A strict-correlation bound on the ground state of three electrons hopping on 5 sites of a honeycomb lattice

A finite lattice model has three spin-polarized electrons, at most one per site. Along two unit vectors at 60°, the sites are A (2,0), B (3,0), C (0,1), D (1,1), E (1,2):

     A B
  C D
     E

The Coulomb pair energy 60/r is rounded to w = 60, 35, 30, 23 at squared distances r² = 1, 3, 4, 7. With n_i counting the particles on site i, the Hamiltonian is Ĥ = T + W, where W is the total repulsion and T hops with amplitude −t = −15 along the bonds AB, AD, CD, DE. E₀ is its lowest eigenvalue.

Bounds are rounded outwards (lower ones down, upper ones up). Gaps come from the printed numbers.

The pair energies are
   B  C  D  E
A 60 35 60 35
B    23 35 30
C       60 35
D          60

Upper bounds. Without hopping, the best configuration (list of occupied sites) is BCE, with repulsion 23 + 30 + 35 = 88, so E₀ ≤ 88. A trial vector from diagonalizing 10 states gives E₀ ≤ 68.414, with ⟨n⟩ = A 0.25, B 0.76, C 0.92, D 0.19, E 0.88. Gaps are relative to the 19.586 that hopping gains.

Lower bounds. For any potential u, Ĥ = (T + Σ u_i n_i) + (W − Σ u_i n_i). The first part describes free fermions, and is at least the sum of its lowest filled levels, which are rounded down here. The second is classical, and is at least its minimum over the 10 configurations.
1. Take u = 0. The filled levels sum to −27.717 − 11.481 + 0.000 = −39.198. The classical minimum is 88, at BCE. So E₀ ≥ 48.802 (gap 100%).
2. Take the mean field of the trial occupations, Σ_{j≠i} w_ij ⟨n_j⟩, rounded and shifted: u = (52, 1, 0, 82, 7). The filled levels sum to −4.390 − 2.569 + 5.105 = −1.854. The classical minimum is 155 − 141 = 14, at ADE. So E₀ ≥ 12.146 (gap 287%).
3. Maximize over u, which is Kohn–Sham theory with the strictly correlated functional, and round: u = (25, 8, 0, 37, 7). The filled levels sum to −9.741 − 0.591 + 4.452 = −5.880. The classical minimum is 105 − 32 = 73, at ACE (tied with BCD, BCE and BDE). So E₀ ≥ 67.120 (gap 6.6%).

Before u is rounded, mixtures of the free ground states and of the classical minima share one density, A 0.29, B 0.71, C 0.91, D 0.22, E 0.87 (uncertified). The determinant of the filled levels is itself a trial state, with energy at most 69.0. The gap of 1.294 has two sources: the trial vector lies 0.376 above step 3's sum of levels and 0.918 above its classical minimum. Eight of the vector's likeliest configurations are
configuration | repulsion W | Σu | W − Σu above its minimum | probability
BCE | 23 + 30 + 35 = 88 | 15 | 0 | 0.592
ACE | 35 + 35 + 35 = 105 | 32 | 0 | 0.203
BCD | 23 + 35 + 60 = 118 | 45 | 0 | 0.090
BDE | 35 + 30 + 60 = 125 | 52 | 0 | 0.064
ACD | 35 + 60 + 60 = 155 | 62 | 20 | 0.017
ADE | 60 + 35 + 60 = 155 | 69 | 13 | 0.015
ABC | 60 + 35 + 23 = 118 | 33 | 12 | 0.0085
CDE | 60 + 35 + 60 = 155 | 44 | 38 | 0.0061

Changing the hopping, with u optimized anew and each gap relative to that hopping's gain:
t | E₀ ≥, with u = 0 | E₀ ≥, best u | E₀ ≤ | gap
1 | 85.3 | 87.880921 | 87.881102 | 0.15%
3 | 80.1 | 86.9365 | 86.9495 | 1.2%
10 | 61.8 | 77.41 | 78.01 | 6.0%
15 | 48.8 | 67.120 | 68.414 | 6.6%
30 | 9.6 | 31.20 | 33.98 | 5.1%
100 | −173.4 | −149.19 | −144.72 | 1.9%